Raising a lower bound with cutting planes, one fixed square at a time: the out-of-plane π electrons of the molecule CC=C=C=O

The molecule C₄H₄O (SMILES CC=C=C=O, with its heavy atoms numbered from the left). Bond lengths in Å: C2–C3 1.32; C4–O 1.17. We keep 4 electrons in 4 localized RHF/6-31G* orbitals, and freeze the other 32. Filled in the mean field: 1 = π(C4–O), 2 = π(C2–C3). Empty: 3 = π*(C2–C3), 4 = π*(C4–O).

Let a_p and b_p remove an up and a down electron from orbital p, and E_pq = a_p†a_q + b_p†b_q. Then H = Σ h_pq E_pq + ½ Σ (pq|rs) (E_pq E_rs − δ_qr E_ps) is defined by these rounded integrals, with h_pq = h_qp and (pq|rs) = (qp|rs) = (rs|pq). Any others are set to zero. That can drop small repulsion integrals, apart from their mean field, which we add to h. With that and the rounding, this H is only a model of the active space. Energies are in millihartree.
h11 = −1614, h22 = −1310, h33 = −899, h44 = −1149, h12 = −87, h13 = −31, h14 = 28, h23 = 109, h24 = −61, h34 = 109
(11|11) = 621, (11|22) = 224, (11|33) = 198, (11|44) = 502, (22|22) = 439, (22|33) = 445, (22|44) = 308, (33|33) = 509, (33|44) = 265, (44|44) = 546
(12|12) = 11, (13|13) = 11, (14|14) = 131, (23|23) = 123, (24|24) = 44, (34|34) = 15
(11|12) = 25, (11|13) = 51, (11|14) = −112, (11|23) = −38, (11|24) = 60, (11|34) = −18, (22|12) = −11, (22|13) = −18, (22|14) = 52, (22|23) = −28, (22|24) = −45, (22|34) = 31, (33|12) = −24, (33|13) = −31, (33|14) = 40, (33|23) = 31, (33|24) = −58, (33|34) = 23, (44|12) = 39, (44|13) = 29, (44|14) = 17, (44|23) = −67, (44|24) = 68, (44|34) = 5
(12|13) = 5, (12|14) = 15, (12|23) = −17, (12|24) = 19, (13|14) = −20, (13|23) = −18, (13|24) = 9, (14|23) = −12, (14|24) = 11, (14|34) = 17, (23|24) = −2, (23|34) = −31, (24|34) = −13

E₀ is the lowest energy of this finite-basis H for 4 electrons with total spin 0. ⟨H⟩ is linear in the moments γ_pq = ⟨E_pq⟩ and Γ(pq|rs) = ⟨E_pq E_rs⟩ − δ_qr γ_ps, the spin-free one- and two-electron reduced density matrices (RDMs). As H is real, we can take the state to be real, with γ_pq = γ_qp and Γ(pq|rs) = Γ(rs|pq) = Γ(qp|sr). Minimizing ⟨H⟩ over all values of the moments that meet a chosen set of necessary conditions is a semidefinite program, and gives a lower bound (the variational 2-RDM method, or bootstrap).

Our operators are the excitations E_pq, the triplet excitations M_pq = √6 b_p†a_q, the singlet pairs S_pq = b_q a_p + b_p a_q, the triplet pairs T_pq = √6 a_q a_p, the hole pairs S† and T†, and c_p = √2 a_p and c†. The square roots only clear fractions. Averaging a state over all directions of its spin leaves γ and Γ unchanged, so we always do so, for trial states too. Then γ and Γ determine the averages of our operators' products, through ⟨a_p†a_q⟩ = γ_pq/2, ⟨a_p†b_r†b_s a_q⟩ = [2Γ(pq|rs) + Γ(ps|rq)]/6 and ⟨a_p†a_r†a_s a_q⟩ = [Γ(pq|rs) − Γ(ps|rq)]/6, and the same with a and b exchanged.

The N-representability conditions that we impose are:
- Sum rules, two for the number of electrons and one for the total spin: Σ γ_pp = 4, Σ_r Γ(pq|rr) = 3γ_pq and Σ_r Γ(pr|rq) = 0.
- The square O†O has ⟨O†O⟩ ≥ 0 for every real combination O of the operators in a chosen basis, so that their moment matrix ⟨A†B⟩ is positive semidefinite. It has a block for each type of operator, and the constant 1 counts as type E. Complete blocks give the P (S, T), Q (S†, T†) and G (E, M) conditions.

For a cubic operator O, the three-body terms cancel in the anticommutator {O†, O} = O†O + OO†, which we take as its square. So ⟨{O†, O}⟩ ≥ 0 is one more condition on the same moments (Erdahl). Cubic operators in the basis get blocks of their own, with entries ⟨{A†, B}⟩. The blocks Ec and Ma hold the products E_pq c_r (spin 1/2) and M_pq a_r (spin 3/2), and if complete they give the T2 condition. Sc and Ta hold S_pq c_r (spin 1/2) and T_pq a_r (spin 3/2), and give T1. Not all are independent, as S_pq c_r + S_qr c_p + S_rp c_q = 0.

This H is small enough to diagonalize, so we do that first. To make a trial state, we take the main kets of the exact lowest state, and optimize and round their amplitudes. This trial state, which we don't normalize, gives an upper bound. In its kets, pq creates the singlet pair a_p†b_q† + a_q†b_p†, and pp creates a_p†b_p†.
ψ = 1000|11 22⟩ − 170|11 33⟩ − 133|22 44⟩ + 42|22 34⟩ − 41|12 33⟩ + 32|14 22⟩ − 31|11 44⟩ + 28|11 34⟩ − 28|13 24⟩ + 27|11 23⟩ − 25|13 22⟩ + 23|33 44⟩ − 17|22 33⟩ − 7|11 24⟩ − 7|14 33⟩ − 6|23 44⟩ + 6|24 33⟩ + 5|12 44⟩ − 5|14 23⟩
Its energy is U ≈ −3958.662, and its correlation energy, counted from its first ket, is 45. The orbitals hold 1.95, 1.93, 0.07 and 0.05 electrons. By the gap we mean U minus the lower bound, and by a gain or loss a rise or fall of the lower bound. We also use E₀ to judge our progress and decide when to stop.

We start with every linear and quadratic operator in the basis. The bound is then −3960.578.

Instead of enlarging the basis, we now add cutting planes: single conditions ⟨{O†, O}⟩ ≥ 0, in which O has up to 5 terms with fixed coefficients. The most violated cut on a few operators is the lowest eigenvector of their moment matrix at the minimizer. We also try 1 − θ times that matrix plus θ times the trial state's, which favours an O that nearly annihilates ψ. The eigenvectors are scaled and rounded to integers.

If the square averages to −v at the minimizer and to s in ψ, then moving the minimizer a fraction v/(v + s) of the way to ψ satisfies the cut. So its gain has the ceiling gap × v/(v + s). At each step we search the cubic operators for small sets that give a violated cut, and shortlist up to ten by cheap estimates that use ψ. We make their cuts for θ = 0, 0.5, 0.8 and 0.95, and discard any that the minimizer satisfies. We try the rest by solving again, and keep the best. Those that we show or work through are picked afterwards: the winner, and a random sample that favours cuts from the same set. Choices are made before rounding, and ties or very near ties are broken arbitrarily. Gains, losses and computed bounds follow from the rounded gaps, so a very small gain or loss shows as zero. Moments, matrix entries, weights and other diagnostics are each rounded from unrounded values, so they can disagree in the last digits, or show as zero when small. Numbers are computed in floating point unless they are called proved. Proved bounds are rounded outwards, and the windows between them come from the printed numbers, as do percentages. By the minimizer we mean the optimal moments, taken near their analytic centre if they aren't unique.

Steps 1 to 4, showing only what we keep:
step | gap | θ | O | ⟨{O†, O}⟩ | in ψ | ceiling | gain
1 | 1.916 | 0.5 | 15 S13c2 − 12 S24c3 + 11 S11c4 − 9 S22c4 − S33c4 | −10 | 3.7 | 1.40 | 0.588
2 | 1.328 | 0.5 | 8 S24c1 − 7 S13c2 − 2 S11c3 + S22c4 | −0.80 | 0.11 | 1.17 | 0.199
3 | 1.129 | 0.5 | 5 M21a2 + 4 M33a4 + 3 M12a3 + 2 M21a3 − 2 M32a3 | −0.24 | 0.11 | 0.77 | 0.114
4 | 1.015 | 0.8 | 20 M42a3 − 16 M31a4 − 8 M41a3 + 8 M43a4 − M13a4 | −3.5 | 0.49 | 0.89 | 0.160

The dual solution is a certificate: it writes ⟨H⟩ as the bound plus nonnegative terms, such as weighted squares. A term's slack is its value in ψ, so the slacks add up to the gap and show where the bound, or ψ, falls short. In a tight certificate, an operator's square can therefore have a large weight only if the operator nearly annihilates ψ. A certificate's split into squares isn't unique, so squares that we quote in different places can come from different splits.

Step 5. The gap is 0.855. We try 18 cuts, and show 6.
Slack in each block or other part of the certificate, leaving out any that rounds to zero: E 0.25, M 0.09, S 0.11, S† 0.13, T 0.04, T† 0.04, cuts 0.20.
Terms with most slack, taking at most one from each block: the square of E33 + 0.91 E22 − 0.68 E24 − 1.95 + … with weight 72 has 0.20; the square of M21a2 + 0.8 M33a4 + 0.6 M12a3 + 0.4 M21a3 + … with weight 23 has 0.11; the square of S22† + 0.27 S14† − 0.2 S13† + 0.19 S33† + … with weight 74 has 0.08.
The minimizer has Γ(12|23) = 0.050 (0.039 in ψ; coefficient −34 in ⟨H⟩, counting every term with this moment) and γ13 = −0.050 (−0.041 in ψ; coefficient −62 in ⟨H⟩). For A = S12c4, B = S23c4, C = S11c4, D = S22c3 and F = S22c4,
⟨{A†, A}⟩ = 4 − 2γ11 − 2γ22 − 2γ44 + 2Γ(11|22) + Γ(11|44) + 2Γ(12|21) + Γ(22|44) = 0.02256
⟨{A†, B}⟩ = −2γ13 + 2Γ(12|23) + 2Γ(13|22) + Γ(13|44) = −0.0034, ⟨{B†, B}⟩ = 4 − 2γ22 − 2γ33 − 2γ44 + 2Γ(22|33) + Γ(22|44) + 2Γ(23|32) + Γ(33|44) = 0.0121
⟨{A†, C}⟩ = −4γ12 + 4Γ(11|12) + 2Γ(12|44) = −0.0054, ⟨{B†, C}⟩ = 4Γ(12|13) = 0.0072, ⟨{C†, C}⟩ = 8 − 8γ11 − 4γ44 + 4Γ(11|11) + 4Γ(11|44) = 0.0286
⟨{A†, D}⟩ = 2Γ(12|43) = −0.0158, ⟨{B†, D}⟩ = 2γ24 − 2Γ(22|24) + 2Γ(23|34) = −0.0010, ⟨{C†, D}⟩ = 0, ⟨{D†, D}⟩ = 8 − 8γ22 − 4γ33 + 4Γ(22|22) + 4Γ(22|33) = 0.0316
⟨{A†, F}⟩ = −4γ12 + 4Γ(12|22) + 2Γ(12|44) = −0.0547, ⟨{B†, F}⟩ = −4γ23 + 4Γ(22|23) + 2Γ(23|44) = 0.0510, ⟨{C†, F}⟩ = 4Γ(12|12) = 0.0723, ⟨{D†, F}⟩ = −4γ34 + 4Γ(22|34) = −0.0199, ⟨{F†, F}⟩ = 8 − 8γ22 − 4γ44 + 4Γ(22|22) + 4Γ(22|44) = 0.366
In ψ, these entries are 0.0191; −0.00675, 0.0119; −0.0071, 0.0058, 0.0292; −0.01366, 0.0033, 0, 0.0332; −0.0546, 0.0429, 0.0704, −0.0111, 0.3773.
θ | O | ⟨{O†, O}⟩ | in ψ | ceiling | gain
0 | 5A − 4B − 3C + 3D + 2F | −0.23 | 0.12 | 0.56 | 0.021
0.5 | 6A + 4D − 4B − 3C + 2F | −0.28 | 0.12 | 0.60 | 0.018
0.95 | 10A + 6D − 6B − 4C + 3F | −0.63 | 0.27 | 0.60 | 0.017
0 | 5 M11a3 + 4 M33a4 + 3 M12a3 − 3 M21a4 + 2 M21a3 | −0.20 | 0.14 | 0.50 | 0.041
0.5 | 13 M11a4 − 7 M43a4 + 5 M21a4 + 4 M12a4 − 3 M21a3 | −0.58 | 0.20 | 0.64 | 0.027
0 | 14 S34c2 + 8 S33c2 − 4 S44c2 + 2 S22c4 − S11c2 | −0.88 | 0.32 | 0.63 | 0.022
We keep the square of 5 M11a3 + 4 M33a4 + 3 M12a3 − 3 M21a4 + 2 M21a3. Since M21a4 takes an electron from the nearly empty π*(C4–O), and its adjoint puts an electron into the nearly full π(C4–O), both nearly annihilate ψ, and its square averages to only 0.025 there.

Step 6. The gap is 0.814. We try 17 cuts, and show 8.
The minimizer has Γ(11|24) = −0.041 (−0.020 in ψ; coefficient 120 in ⟨H⟩). For A = S44c1, B = S24c1, C = S23c4, D = S33c1 and F = S44c2,
⟨{A†, A}⟩ = 8 − 4γ11 − 8γ44 + 4Γ(11|44) + 4Γ(44|44) = 0.0282
⟨{A†, B}⟩ = −4γ24 + 2Γ(11|24) + 4Γ(24|44) = −0.0098, ⟨{B†, B}⟩ = 4 − 2γ11 − 2γ22 − 2γ44 + Γ(11|22) + Γ(11|44) + 2Γ(22|44) + 2Γ(24|42) = 0.0169
⟨{A†, C}⟩ = −2Γ(12|43) − 2Γ(13|42) = 0.0000, ⟨{B†, C}⟩ = γ13 − Γ(12|23) − Γ(13|22) + Γ(14|43) = 0.0048, ⟨{C†, C}⟩ = 4 − 2γ22 − 2γ33 − 2γ44 + 2Γ(22|33) + Γ(22|44) + 2Γ(23|32) + Γ(33|44) = 0.0129
⟨{A†, D}⟩ = 4Γ(34|34) = 0.0548, ⟨{B†, D}⟩ = 4Γ(23|43) = 0.0351, ⟨{C†, D}⟩ = 2Γ(14|32) = −0.0135, ⟨{D†, D}⟩ = 8 − 4γ11 − 8γ33 + 4Γ(11|33) + 4Γ(33|33) = 0.368
⟨{A†, F}⟩ = −4γ12 + 4Γ(12|44) = −0.0703, ⟨{B†, F}⟩ = 2γ14 + 2Γ(12|24) − 2Γ(14|44) = 0.0278, ⟨{C†, F}⟩ = 2γ34 − 2Γ(22|34) − 2Γ(23|42) − 2Γ(34|44) = 0.010, ⟨{D†, F}⟩ = 0, ⟨{F†, F}⟩ = 8 − 4γ22 − 8γ44 + 4Γ(22|44) + 4Γ(44|44) = 0.365
In ψ, these entries are 0.0269; −0.00407, 0.0156; −0.0004, 0.0068, 0.0119; 0.0535, 0.0251, −0.0077, 0.371; −0.069, 0.0247, 0.007, 0, 0.37.
θ | O | ⟨{O†, O}⟩ | in ψ | ceiling | gain
0 | 8A + 7B − 4C − 2D + F | −0.46 | 0.37 | 0.45 | 0.025
0.5 | 12A + 10B − 8C − 3D + 2F | −1.1 | 0.75 | 0.48 | 0.025
0.8 | 13A + 11B − 9C − 3D + 2F | −1.2 | 0.80 | 0.49 | 0.025
0.95 | 13A + 11B − 10C − 3D + 2F | −1.2 | 0.81 | 0.49 | 0.022
0 | 14 M22a3 + 14 M42a3 − 11 M32a3 − 2 M12a4 + M23a4 | −1.7 | 1.7 | 0.41 | 0.033
0.95 | 4 M43a4 + 3 M22a3 + 3 M42a3 − M12a4 + M32a4 | −0.14 | 0.15 | 0.39 | 0.024
0 | 14 S24c1 + 8 S44c1 − 5 S23c4 − 3 S33c1 − 2 S11c3 | −1.3 | 0.72 | 0.52 | 0.038
0 | 6 S24c1 + 3 S44c1 − S11c3 − S33c1 | −0.14 | 0.19 | 0.35 | 0.022
We keep the square of 14 S24c1 + 8 S44c1 − 5 S23c4 − 3 S33c1 − 2 S11c3. Since S23c4 takes an electron from the nearly empty π*(C4–O), and its adjoint puts an electron into the nearly full π(C2–C3), both nearly annihilate ψ, and its square averages to only 0.012 there.

Step 7. The gap is 0.776. We try 20 cuts, and show 8.
The minimizer has γ33 = 0.0742 (0.0724 in ψ) and γ44 = 0.0474 (0.0457 in ψ). For A = S22c3, B = S11c4, C = S14c3, D = S22c4 and F = S33c4,
⟨{A†, A}⟩ = 8 − 8γ22 − 4γ33 + 4Γ(22|22) + 4Γ(22|33) = 0.0278
⟨{A†, B}⟩ = 0, ⟨{B†, B}⟩ = 8 − 8γ11 − 4γ44 + 4Γ(11|11) + 4Γ(11|44) = 0.026
⟨{A†, C}⟩ = 4Γ(12|42) = 0.0150, ⟨{B†, C}⟩ = 2γ13 − 2Γ(11|13) + 2Γ(14|43) = 0.0038, ⟨{C†, C}⟩ = 4 − 2γ11 − 2γ33 − 2γ44 + Γ(11|33) + 2Γ(11|44) + 2Γ(14|41) + Γ(33|44) = 0.017
⟨{A†, D}⟩ = −4γ34 + 4Γ(22|34) = −0.0151, ⟨{B†, D}⟩ = 4Γ(12|12) = 0.0695, ⟨{C†, D}⟩ = −2Γ(12|32) = 0.0193, ⟨{D†, D}⟩ = 8 − 8γ22 − 4γ44 + 4Γ(22|22) + 4Γ(22|44) = 0.378
⟨{A†, F}⟩ = −4Γ(23|24) = −0.187, ⟨{B†, F}⟩ = 4Γ(13|13) = −0.1165, ⟨{C†, F}⟩ = 2γ13 − 2Γ(13|33) − 2Γ(13|44) − 2Γ(14|43) = −0.103, ⟨{D†, F}⟩ = 4Γ(23|23) = −1.323, ⟨{F†, F}⟩ = 8 − 8γ33 − 4γ44 + 4Γ(33|33) + 4Γ(33|44) = 7.53
In ψ, these entries are 0.033235; 0, 0.02918; 0.01361, 0.00934, 0.01524; −0.01106, 0.07037, 0.01823, 0.3773; −0.20182, −0.1337, −0.0974, −1.3038, 7.527.
θ | O | ⟨{O†, O}⟩ | in ψ | ceiling | gain
0 | 9A − 7B − 5C + 5D + F | −1.3 | 0.23 | 0.66 | 0.079
0.5 | 10A − 7B − 5C + 5D + F | −1.4 | 0.21 | 0.67 | 0.087
0.8 | 20A − 13B − 10C + 10D + 2F | −5.6 | 0.76 | 0.68 | 0.090
0.95 | 21A − 14B − 11C + 11D + 2F | −6.4 | 0.83 | 0.69 | 0.093
0.95 | 18 M12a3 − 10 M11a2 + 7 M21a2 + 5 M21a3 − M41a2 | −2.6 | 0.56 | 0.64 | 0.043
0.8 | 17 M12a3 − 12 M11a2 + 4 M21a3 − M41a2 | −2.0 | 0.73 | 0.57 | 0.023
0.8 | 29 M41a4 − 10 M43a4 − 5 M32a4 + 5 M41a3 + 2 M13a4 | −3.2 | 0.27 | 0.72 | 0.052
0.8 | 11 S33c2 − 8 S23c1 + 6 S34c1 − 3 S33c1 − S44c2 | −0.83 | 0.29 | 0.58 | 0.025
We keep the square of 21 S22c3 − 14 S11c4 − 11 S14c3 + 11 S22c4 + 2 S33c4. To see why S22c4 and S33c4 go together, note that (S22c4)†|11 33⟩ = (S33c4)†|11 22⟩. These kets have amplitudes −170 and 1000 in ψ, so they cancel in the adjoint of S22c4 + 0.17 S33c4. Its square averages to 0.15 in ψ, against 0.38 for S22c4 alone.

Step 8. The gap is 0.683. We try 21 cuts, and show 7.
The minimizer has Γ(33|33) = 0.0655 (0.0625 in ψ) and Γ(12|24) = −0.053 (−0.048 in ψ; coefficient 38 in ⟨H⟩). For A = M33a4, B = M21a2, C = M22a4, D = M32a3 and F = M32a4,
⟨{A†, A}⟩ = 3γ33 − 3Γ(33|33) − Γ(33|44) − 2Γ(34|43) = 0.0134
⟨{A†, B}⟩ = 0, ⟨{B†, B}⟩ = 3γ22 − Γ(11|22) − 2Γ(12|21) − 3Γ(22|22) = 0.0112
⟨{A†, C}⟩ = −Γ(22|33) − 2Γ(23|32) = −0.0041, ⟨{B†, C}⟩ = 2Γ(12|24) + Γ(14|22) = 0.0023, ⟨{C†, C}⟩ = 3γ22 − 3Γ(22|22) − Γ(22|44) − 2Γ(24|42) = 0.015
⟨{A†, D}⟩ = 2Γ(23|34) + Γ(24|33) = 0.0036, ⟨{B†, D}⟩ = Γ(12|33) + 2Γ(13|32) = −0.0036, ⟨{C†, D}⟩ = −2Γ(23|34) − Γ(24|33) = −0.0036, ⟨{D†, D}⟩ = 3γ33 − Γ(22|33) − 2Γ(23|32) − 3Γ(33|33) = 0.024
⟨{A†, F}⟩ = −3Γ(23|33) + Γ(23|44) − Γ(24|43) = 0.0504, ⟨{B†, F}⟩ = Γ(12|34) + 2Γ(14|32) = −0.0332, ⟨{C†, F}⟩ = 3γ23 − 3Γ(22|23) − 2Γ(23|44) − Γ(24|43) = −0.0369, ⟨{D†, F}⟩ = Γ(22|34) − Γ(23|42) − 3Γ(33|34) = −0.003, ⟨{F†, F}⟩ = 3γ33 − 2Γ(22|33) + Γ(22|44) − Γ(23|32) − Γ(24|42) − 2Γ(33|44) − Γ(34|43) = 0.285
In ψ, these entries are 0.0138; 0, 0.0108; −0.0030, 0.0036, 0.014; 0.0035, −0.0020, −0.0035, 0.027; 0.0412, −0.0342, −0.0293, −0.002, 0.278.
θ | O | ⟨{O†, O}⟩ | in ψ | ceiling | gain
0 | 6A − 5B − 3C − 2D − 2F | −0.19 | 0.12 | 0.42 | 0.038
0.5 | 3B − 3A + C + D + F | −0.048 | 0.025 | 0.45 | 0.040
0.95 | 7B − 7A + 2C + 2D + 2F | −0.21 | 0.12 | 0.43 | 0.032
0.8 | 8 M21a2 − 6 M33a4 + 3 M11a2 + 2 M32a4 | −0.16 | 0.12 | 0.39 | 0.024
0 | 24 M33a4 + 18 M31a4 + 4 M21a3 + 4 M41a3 + M13a4 | −1.9 | 0.52 | 0.54 | 0.010
0.95 | 9 S23c4 + 8 S23c1 − 6 S13c2 + 3 S13c4 + 2 S33c1 | −0.45 | 0.30 | 0.41 | 0.029
0 | 6 S44c1 − 5 S23c4 − 5 S33c2 + 4 S14c3 + 2 S44c2 | −0.26 | 0.085 | 0.51 | 0.042
We keep the square of 6 S44c1 − 5 S23c4 − 5 S33c2 + 4 S14c3 + 2 S44c2.

Step 9. The gap is 0.641. We try 13 cuts, and show 6.
The minimizer has Γ(33|33) = 0.0652 (0.0625 in ψ) and Γ(33|44) = 0.0119 (0.0097 in ψ). For A = M33a4, B = M31a4, C = M41a4 and D = M21a3,
⟨{A†, A}⟩ = 3γ33 − 3Γ(33|33) − Γ(33|44) − 2Γ(34|43) = 0.0136
⟨{A†, B}⟩ = −3Γ(13|33) + Γ(13|44) − Γ(14|43) = −0.0099, ⟨{B†, B}⟩ = 3γ33 − 2Γ(11|33) + Γ(11|44) − Γ(13|31) − Γ(14|41) − 2Γ(33|44) − Γ(34|43) = 0.0196
⟨{A†, C}⟩ = −2Γ(13|34) − Γ(14|33) = 0.0118, ⟨{B†, C}⟩ = 3γ34 − 2Γ(11|34) − Γ(13|41) − 3Γ(34|44) = −0.0074, ⟨{C†, C}⟩ = 3γ44 − Γ(11|44) − 2Γ(14|41) − 3Γ(44|44) = 0.0221
⟨{A†, D}⟩ = Γ(12|34) + 2Γ(14|32) = −0.0348, ⟨{B†, D}⟩ = −3Γ(23|43) = −0.0176, ⟨{C†, D}⟩ = −Γ(23|44) − 2Γ(24|43) = 0.0074, ⟨{D†, D}⟩ = 3γ22 − 2Γ(11|22) + Γ(11|33) − Γ(12|21) − Γ(13|31) − 2Γ(22|33) − Γ(23|32) = 0.285
In ψ, these entries are 0.0138; −0.0071, 0.0171; 0.01112, −0.0064, 0.0237; −0.0342, −0.0188, 0.006, 0.283.
θ | O | ⟨{O†, O}⟩ | in ψ | ceiling | gain
0 | 7A + 3B − 3C + D | −0.089 | 0.049 | 0.41 | 0.009
0.5 | 12A + 6B − 5C + 2D | −0.28 | 0.14 | 0.43 | 0.009
0.5 | 8 M11a4 − 6 M22a3 + 3 M12a3 + 3 M12a4 − 3 M43a4 | −0.12 | 0.079 | 0.39 | 0.007
0.5 | 8 M33a4 + 4 M31a4 − 4 M41a4 − 3 M11a4 + 2 M21a3 | −0.30 | 0.063 | 0.53 | 0.031
0.5 | 16 M42a3 − 12 M32a3 + 8 M22a3 − 5 M12a3 + M23a4 | −0.92 | 1.5 | 0.244 | 0.011
0 | 6 S13c4 − 5 S12c4 − 3 S14c3 + 2 S11c4 − S44c2 | −0.17 | 0.14 | 0.35 | 0.014
We keep the square of 8 M33a4 + 4 M31a4 − 4 M41a4 − 3 M11a4 + 2 M21a3.

Step 10. The gap is 0.610. We try 15 cuts, and show 8.
The minimizer has Γ(33|33) = 0.0651 (0.0625 in ψ) and Γ(11|23) = 0.078 (0.082 in ψ; coefficient −76 in ⟨H⟩). For A = M31a3, B = M11a4, C = M21a3, D = M41a3 and F = M13a4,
⟨{A†, A}⟩ = 3γ33 − Γ(11|33) − 2Γ(13|31) − 3Γ(33|33) = 0.01842
⟨{A†, B}⟩ = −2Γ(13|34) − Γ(14|33) = 0.0119, ⟨{B†, B}⟩ = 3γ11 − 3Γ(11|11) − Γ(11|44) − 2Γ(14|41) = 0.023
⟨{A†, C}⟩ = 3γ23 − 2Γ(11|23) − Γ(12|31) − 3Γ(23|33) = 0.0373, ⟨{B†, C}⟩ = −2Γ(12|34) − Γ(14|32) = 0.0566, ⟨{C†, C}⟩ = 3γ22 − 2Γ(11|22) + Γ(11|33) − Γ(12|21) − Γ(13|31) − 2Γ(22|33) − Γ(23|32) = 0.285
⟨{A†, D}⟩ = 3γ34 − 2Γ(11|34) − Γ(13|41) − 3Γ(33|34) = −0.0023, ⟨{B†, D}⟩ = −3Γ(14|34) = −0.0193, ⟨{C†, D}⟩ = 3γ24 − 2Γ(11|24) − Γ(12|41) − Γ(23|34) − 2Γ(24|33) = −0.0045, ⟨{D†, D}⟩ = 3γ44 + Γ(11|33) − 2Γ(11|44) − Γ(13|31) − Γ(14|41) − 2Γ(33|44) − Γ(34|43) = 0.281
⟨{A†, F}⟩ = 3Γ(13|14) = 0.2302, ⟨{B†, F}⟩ = −3Γ(11|13) + Γ(13|44) − Γ(14|43) = 0.166, ⟨{C†, F}⟩ = 3Γ(12|14) = −0.016, ⟨{D†, F}⟩ = 3Γ(14|14) = −0.784, ⟨{F†, F}⟩ = 3γ11 − 2Γ(11|33) − 2Γ(11|44) − Γ(13|31) − Γ(14|41) + Γ(33|44) − Γ(34|43) = 5.64
In ψ, these entries are 0.01895; 0.0111, 0.022; 0.0293, 0.057, 0.283; −0.0034, −0.0166, −0.005, 0.276; 0.2319, 0.132, −0.016, −0.773, 5.64.
θ | O | ⟨{O†, O}⟩ | in ψ | ceiling | gain
0 | 25A + 9B − 5C − 5D − 2F | −1.9 | 1.1 | 0.39 | 0.032
0.5 | 26A + 7B − 5C − 5D − 2F | −1.9 | 1.1 | 0.39 | 0.031
0.8 | 27A + 6B − 5D − 4C − 2F | −1.7 | 0.91 | 0.40 | 0.029
0.95 | 28A + 5B − 5D − 4C − 2F | −1.7 | 0.91 | 0.40 | 0.028
0 | 5 M43a4 + 4 M41a4 + 4 M42a3 + 2 M22a3 − M12a4 | −0.17 | 0.049 | 0.47 | 0.034
0 | 11 M21a2 + 8 M22a4 − 4 M22a3 + 3 M21a3 + 2 M32a4 | −0.58 | 0.46 | 0.34 | 0.025
0 | 16 S24c1 − 12 S24c3 + 8 S44c1 − 3 S11c3 − 2 S22c4 | −1.3 | 0.51 | 0.44 | 0.056
0.5 | 4 S12c3 − 4 S24c1 + 4 S24c3 − 3 S44c1 + S22c4 | −0.17 | 0.054 | 0.46 | 0.048
We keep the square of 16 S24c1 − 12 S24c3 + 8 S44c1 − 3 S11c3 − 2 S22c4.

Step 11. The gap is 0.554. We try 16 cuts, and show 8.
Terms with most slack: the square of S22† + 0.42 S14† + 0.34 S23† − 0.31 S12† + … with weight 57 has 0.07; the square of E24 + 0.94 E13 − 0.85 E33 + 1.62 + … with weight 18 has 0.06.
The minimizer has γ33 = 0.0744 (0.0724 in ψ) and Γ(34|43) = 0.0005 (0.0031 in ψ; coefficient 15 in ⟨H⟩). For A = S34c2, B = S23c4, C = S44c2, D = S22c4 and F = S11c2,
⟨{A†, A}⟩ = 4 − 2γ22 − 2γ33 − 2γ44 + Γ(22|33) + Γ(22|44) + 2Γ(33|44) + 2Γ(34|43) = 0.0233
⟨{A†, B}⟩ = −2 + γ22 + γ33 + γ44 − Γ(22|33) − Γ(23|32) + Γ(24|42) − Γ(33|44) − Γ(34|43) = −0.00872, ⟨{B†, B}⟩ = 4 − 2γ22 − 2γ33 − 2γ44 + 2Γ(22|33) + Γ(22|44) + 2Γ(23|32) + Γ(33|44) = 0.0128
⟨{A†, C}⟩ = −4γ34 + 2Γ(22|34) + 4Γ(34|44) = 0.0024, ⟨{B†, C}⟩ = 2γ34 − 2Γ(22|34) − 2Γ(23|42) − 2Γ(34|44) = 0.0064, ⟨{C†, C}⟩ = 8 − 4γ22 − 8γ44 + 4Γ(22|44) + 4Γ(44|44) = 0.363
⟨{A†, D}⟩ = 2γ23 − 2Γ(22|23) − 2Γ(23|44) − 2Γ(24|43) = −0.0191, ⟨{B†, D}⟩ = −4γ23 + 4Γ(22|23) + 2Γ(23|44) = 0.0514, ⟨{C†, D}⟩ = 4γ24 − 4Γ(22|24) − 4Γ(24|44) = 0.006, ⟨{D†, D}⟩ = 8 − 8γ22 − 4γ44 + 4Γ(22|22) + 4Γ(22|44) = 0.369
⟨{A†, F}⟩ = 4Γ(13|14) = 0.309, ⟨{B†, F}⟩ = −2Γ(13|14) = −0.1545, ⟨{C†, F}⟩ = 4Γ(14|14) = −1.042, ⟨{D†, F}⟩ = −4Γ(12|14) = 0.020, ⟨{F†, F}⟩ = 8 − 8γ11 − 4γ22 + 4Γ(11|11) + 4Γ(11|22) = 7.52
In ψ, these entries are 0.02483; −0.01006, 0.0119; 0.00034, 0.00706, 0.3686; −0.0156, 0.0429, 0.0071, 0.377; 0.3092, −0.1546, −1.031, 0.022, 7.525.
θ | O | ⟨{O†, O}⟩ | in ψ | ceiling | gain
0 | 10A − 9B − 3C + 2D − F | −0.58 | 0.47 | 0.31 | 0.021
0.5 | 29A − 27B − 8C + 5D − 3F | −4.9 | 3.3 | 0.33 | 0.022
0.8 | 30B − 29A + 8C − 5D + 3F | −5.2 | 3.3 | 0.34 | 0.021
0.95 | 23B − 20A + 5C − 4D + 2F | −2.7 | 1.8 | 0.33 | 0.020
0 | 8 M11a2 + 8 M42a3 + 7 M21a2 − 3 M41a3 + 2 M32a4 | −0.33 | 0.20 | 0.34 | 0.017
0.5 | 15 M31a3 + 3 M21a4 − 3 M41a3 − 2 M21a3 − M13a4 | −0.65 | 0.10 | 0.48 | 0.034
0.5 | 30 M31a3 − 5 M41a3 − 4 M21a3 − 2 M13a4 | −1.9 | 1.3 | 0.33 | 0.021
0.8 | 13 S13c2 + 6 S14c2 − 6 S24c3 − 3 S22c4 + S11c3 | −0.58 | 0.24 | 0.39 | 0.030
We keep the square of 15 M31a3 + 3 M21a4 − 3 M41a3 − 2 M21a3 − M13a4. Note that (M31a3)†|22 34⟩ = (M13a4)†|11 22⟩. These kets have amplitudes 42 and 1000 in ψ, so they cancel in the adjoint of M31a3 − 0.042 M13a4. Its square averages to 0.0094 in ψ, against 0.019 for M31a3 alone.

Step 12. The gap is 0.520. We try 18 cuts, and show 5.
Slack by part: E 0.08, M 0.04, S 0.02, S† 0.12, cuts 0.26.
The minimizer has Γ(22|24) = −0.006 (−0.011 in ψ; coefficient −90 in ⟨H⟩) and Γ(12|31) = −0.031 (−0.035 in ψ; coefficient 10 in ⟨H⟩). For A = M22a3, B = M11a2, C = M22a4, D = M33a4 and F = M42a3,
⟨{A†, A}⟩ = 3γ22 − 3Γ(22|22) − Γ(22|33) − 2Γ(23|32) = 0.02014
⟨{A†, B}⟩ = Γ(11|23) + 2Γ(12|31) = 0.01409, ⟨{B†, B}⟩ = 3γ11 − 3Γ(11|11) − Γ(11|22) − 2Γ(12|21) = 0.01664
⟨{A†, C}⟩ = −Γ(22|34) − 2Γ(23|42) = 0.00872, ⟨{B†, C}⟩ = Γ(11|24) + 2Γ(12|41) = 0.0020, ⟨{C†, C}⟩ = 3γ22 − 3Γ(22|22) − Γ(22|44) − 2Γ(24|42) = 0.01546
⟨{A†, D}⟩ = Γ(22|34) + 2Γ(23|42) = −0.00872, ⟨{B†, D}⟩ = 0, ⟨{C†, D}⟩ = −Γ(22|33) − 2Γ(23|32) = −0.00406, ⟨{D†, D}⟩ = 3γ33 − 3Γ(33|33) − Γ(33|44) − 2Γ(34|43) = 0.0152
⟨{A†, F}⟩ = 3γ24 − 3Γ(22|24) − Γ(23|34) − 2Γ(24|33) = −0.00681, ⟨{B†, F}⟩ = Γ(11|34) + 2Γ(13|41) = 0.00141, ⟨{C†, F}⟩ = −3Γ(24|34) = 0.00455, ⟨{D†, F}⟩ = 3Γ(24|34) = −0.00455, ⟨{F†, F}⟩ = 3γ44 + Γ(22|33) − 2Γ(22|44) − Γ(23|32) − Γ(24|42) − 2Γ(33|44) − Γ(34|43) = 0.0223
In ψ, these entries are 0.0189; 0.0119, 0.0155; 0.0072, 0.0018, 0.0142; −0.0072, 0, −0.0030, 0.0138; −0.00215, 0.0015, 0.0046, −0.0046, 0.0202.
θ | O | ⟨{O†, O}⟩ | in ψ | ceiling | gain
0 | 4A − 3B − 2C + 2D + 2F | −0.076 | 0.038 | 0.35 | 0.021
0.8 | 5A − 4B + 3D − 2C + 2F | −0.11 | 0.052 | 0.35 | 0.021
0.95 | 40 M41a4 − 9 M43a4 − 7 M32a4 + 7 M41a3 + 3 M13a4 | −1.4 | 1.2 | 0.280 | 0.003
0.5 | 31 S13c2 − 30 S24c3 + 24 S22c3 + 2 S33c4 + S44c3 | −4.5 | 5.6 | 0.232 | 0.010
0.5 | 9 S23c1 + 7 S24c1 + 6 S44c1 + S44c2 | −0.32 | 0.19 | 0.33 | 0.016
We keep the square of 5 M22a3 − 4 M11a2 + 3 M33a4 − 2 M22a4 + 2 M42a3.

Step 13. The gap is 0.499. We try 17 cuts, and show 6.
The minimizer has γ44 = 0.0475 (0.0457 in ψ). For A = S44c1, B = S13c4, C = S23c4, D = S44c2 and F = S33c1,
⟨{A†, A}⟩ = 8 − 4γ11 − 8γ44 + 4Γ(11|44) + 4Γ(44|44) = 0.03157
⟨{A†, B}⟩ = 2γ34 − 2Γ(11|34) − 2Γ(13|41) − 2Γ(34|44) = −0.00407, ⟨{B†, B}⟩ = 4 − 2γ11 − 2γ33 − 2γ44 + 2Γ(11|33) + Γ(11|44) + 2Γ(13|31) + Γ(33|44) = 0.02246
⟨{A†, C}⟩ = −2Γ(12|43) − 2Γ(13|42) = 0.00085, ⟨{B†, C}⟩ = −2γ12 + 2Γ(12|33) + Γ(12|44) + 2Γ(13|32) = −0.0046, ⟨{C†, C}⟩ = 4 − 2γ22 − 2γ33 − 2γ44 + 2Γ(22|33) + Γ(22|44) + 2Γ(23|32) + Γ(33|44) = 0.01196
⟨{A†, D}⟩ = −4γ12 + 4Γ(12|44) = −0.0696, ⟨{B†, D}⟩ = −2Γ(12|34) − 2Γ(14|32) = 0.0636, ⟨{C†, D}⟩ = 2γ34 − 2Γ(22|34) − 2Γ(23|42) − 2Γ(34|44) = 0.0068, ⟨{D†, D}⟩ = 8 − 4γ22 − 8γ44 + 4Γ(22|44) + 4Γ(44|44) = 0.367
⟨{A†, F}⟩ = 4Γ(34|34) = 0.0601, ⟨{B†, F}⟩ = 2γ34 + 2Γ(13|41) − 2Γ(33|34) = −0.0015, ⟨{C†, F}⟩ = 2Γ(14|32) = −0.0102, ⟨{D†, F}⟩ = 0, ⟨{F†, F}⟩ = 8 − 4γ11 − 8γ33 + 4Γ(11|33) + 4Γ(33|33) = 0.370
In ψ, these entries are 0.0269; −0.00523, 0.0213; −0.00038, −0.00376, 0.0119; −0.06885, 0.0606, 0.0071, 0.3686; 0.0535, −0.0003, −0.0077, 0, 0.371.
θ | O | ⟨{O†, O}⟩ | in ψ | ceiling | gain
0 | 11A − 10B − 8C + 4D − 2F | −0.49 | 0.17 | 0.37 | 0.012
0.5 | 6A − 5B − 4C + 2D − F | −0.12 | 0.034 | 0.39 | 0.012
0.8 | 12A − 10B − 7C + 4D − 2F | −0.46 | 0.11 | 0.40 | 0.012
0.95 | 18A − 15B − 10C + 6D − 3F | −1.0 | 0.24 | 0.40 | 0.012
0 | 14 M11a2 + 14 M21a2 + 14 M42a3 − 5 M41a3 + 4 M32a4 | −0.50 | 0.60 | 0.227 | 0.008
0.8 | 31 S13c2 + 17 S23c4 − 13 S24c3 − 8 S22c4 + S11c2 | −2.9 | 1.9 | 0.30 | 0.019
We keep the square of 31 S13c2 + 17 S23c4 − 13 S24c3 − 8 S22c4 + S11c2.

Step 14. The gap is 0.480. We try 17 cuts, and show 6.
The minimizer has γ24 = 0.005 (−0.008 in ψ; coefficient −122 in ⟨H⟩). For A = S24c1, B = S13c2, C = S11c3 and D = S44c1,
⟨{A†, A}⟩ = 4 − 2γ11 − 2γ22 − 2γ44 + Γ(11|22) + Γ(11|44) + 2Γ(22|44) + 2Γ(24|42) = 0.01599
⟨{A†, B}⟩ = γ34 − Γ(11|34) − Γ(13|41) − Γ(22|34) − Γ(23|42) = 0.00366, ⟨{B†, B}⟩ = 4 − 2γ11 − 2γ22 − 2γ33 + Γ(11|22) + 2Γ(11|33) + 2Γ(13|31) + Γ(22|33) = 0.0208
⟨{A†, C}⟩ = −2Γ(12|34) − 2Γ(14|32) = 0.0654, ⟨{B†, C}⟩ = 2γ12 − 2Γ(11|12) + 2Γ(13|32) = −0.0328, ⟨{C†, C}⟩ = 8 − 8γ11 − 4γ33 + 4Γ(11|11) + 4Γ(11|33) = 0.3715
⟨{A†, D}⟩ = −4γ24 + 2Γ(11|24) + 4Γ(24|44) = −0.0094, ⟨{B†, D}⟩ = −2Γ(24|34) = 0.0035, ⟨{C†, D}⟩ = −4Γ(14|34) = −0.026, ⟨{D†, D}⟩ = 8 − 4γ11 − 8γ44 + 4Γ(11|44) + 4Γ(44|44) = 0.031
In ψ, these entries are 0.01563; 0.00385, 0.0191; 0.0606, −0.03108, 0.375; −0.00407, 0.00306, −0.0221, 0.027.
θ | O | ⟨{O†, O}⟩ | in ψ | ceiling | gain
0 | 10A − 5B − 2C + 2D | −0.15 | 0.17 | 0.225 | 0.013
0.5 | 9A − 5B − 2C + D | −0.11 | 0.11 | 0.240 | 0.011
0.8 | 14A − 8B − 3C + D | −0.21 | 0.21 | 0.240 | 0.007
0 | 16 M22a3 − 10 M21a2 − 7 M21a4 − 4 M12a4 − M31a2 | −0.74 | 0.43 | 0.30 | 0.011
0.5 | 7 M22a3 + 7 M33a4 + 6 M43a4 + 3 M42a3 − 2 M12a4 | −0.18 | 0.13 | 0.279 | 0.019
0 | 9 S24c1 − 6 S13c2 − 2 S11c3 + 2 S11c4 + 2 S44c1 | −0.21 | 0.10 | 0.33 | 0.032
We keep the square of 9 S24c1 − 6 S13c2 − 2 S11c3 + 2 S11c4 + 2 S44c1.

With 14 cuts, the bound is −3959.110 and the gap is 0.448. We stop here to keep the program small. These are the cuts' weights in the final certificate, and what each is now worth:
step | gain when added | weight now | loss if removed now
1 | 0.588 | 0 | 0.000
2 | 0.199 | 0 | 0.000
3 | 0.114 | 0 | 0.000
4 | 0.160 | 0.085 | 0.216
5 | 0.041 | 0 | 0.000
6 | 0.038 | 0.030 | 0.006
7 | 0.093 | 0.036 | 0.167
8 | 0.042 | 0.37 | 0.086
9 | 0.031 | 0.18 | 0.022
10 | 0.056 | 0.037 | 0.008
11 | 0.034 | 0.12 | 0.042
12 | 0.021 | 0.47 | 0.039
13 | 0.019 | 0.015 | 0.032
14 | 0.032 | 0.27 | 0.032
Putting the cuts' terms into the basis instead (33 more operators), so that the solver can choose the coefficients, leaves a gap of 0.052.

For comparison, we can always take the most violated cut that we find, with θ = 0. To offset the factors √6, we divide the violations in blocks Ma and Ta by 1.5 before comparing them. That gives these cuts and gaps: 10 S11c4 + 9 S13c2 − 8 S22c4 − 7 S24c3 − S33c4 → 1.472; 3 S13c2 − 2 S24c3 − S13c4 − S22c4 → 1.253; 5 S24c3 − 3 S23c4 + 2 S12c3 + S22c4 − S33c1 → 1.174; 10 S11c4 − 7 S22c3 − 6 S22c4 − S33c4 → 1.061; 2 S13c4 + 2 S23c4 + 2 S33c2 − 2 S44c1 − S44c2 → 0.879; 25 S44c1 + 17 S24c1 + 6 S44c2 − 4 S33c1 + S11c2 → 0.815; 11 S24c3 − 11 S33c2 − 9 S34c2 + 5 S44c2 + S11c2 → 0.777; 13 S22c3 − 9 S11c4 + 9 S12c4 + 7 S22c4 + S33c4 → 0.715; 5 S13c2 − 3 S23c1 − 3 S33c2 + 3 S34c2 − S22c4 → 0.682; 8 S33c2 − 7 S44c1 + 6 S23c4 − 5 S14c3 − 3 S44c2 → 0.649. After as many cuts, the search above had 0.554.

Completing every cubic block would leave a gap of 0.004.

The sum-of-squares certificate for the conditions that we chose, rounded to rational numbers and verified in exact arithmetic, proves E₀ ≥ −3959.111.

With the trial state, we have proved −3959.111 ≤ E₀ ≤ −3958.661, a window of 0.450, or 1.0% of ψ's correlation energy. Our earlier diagonalization gave E₀ ≈ −3958.666, so the lower bound is off by 0.445 and the upper by 0.005.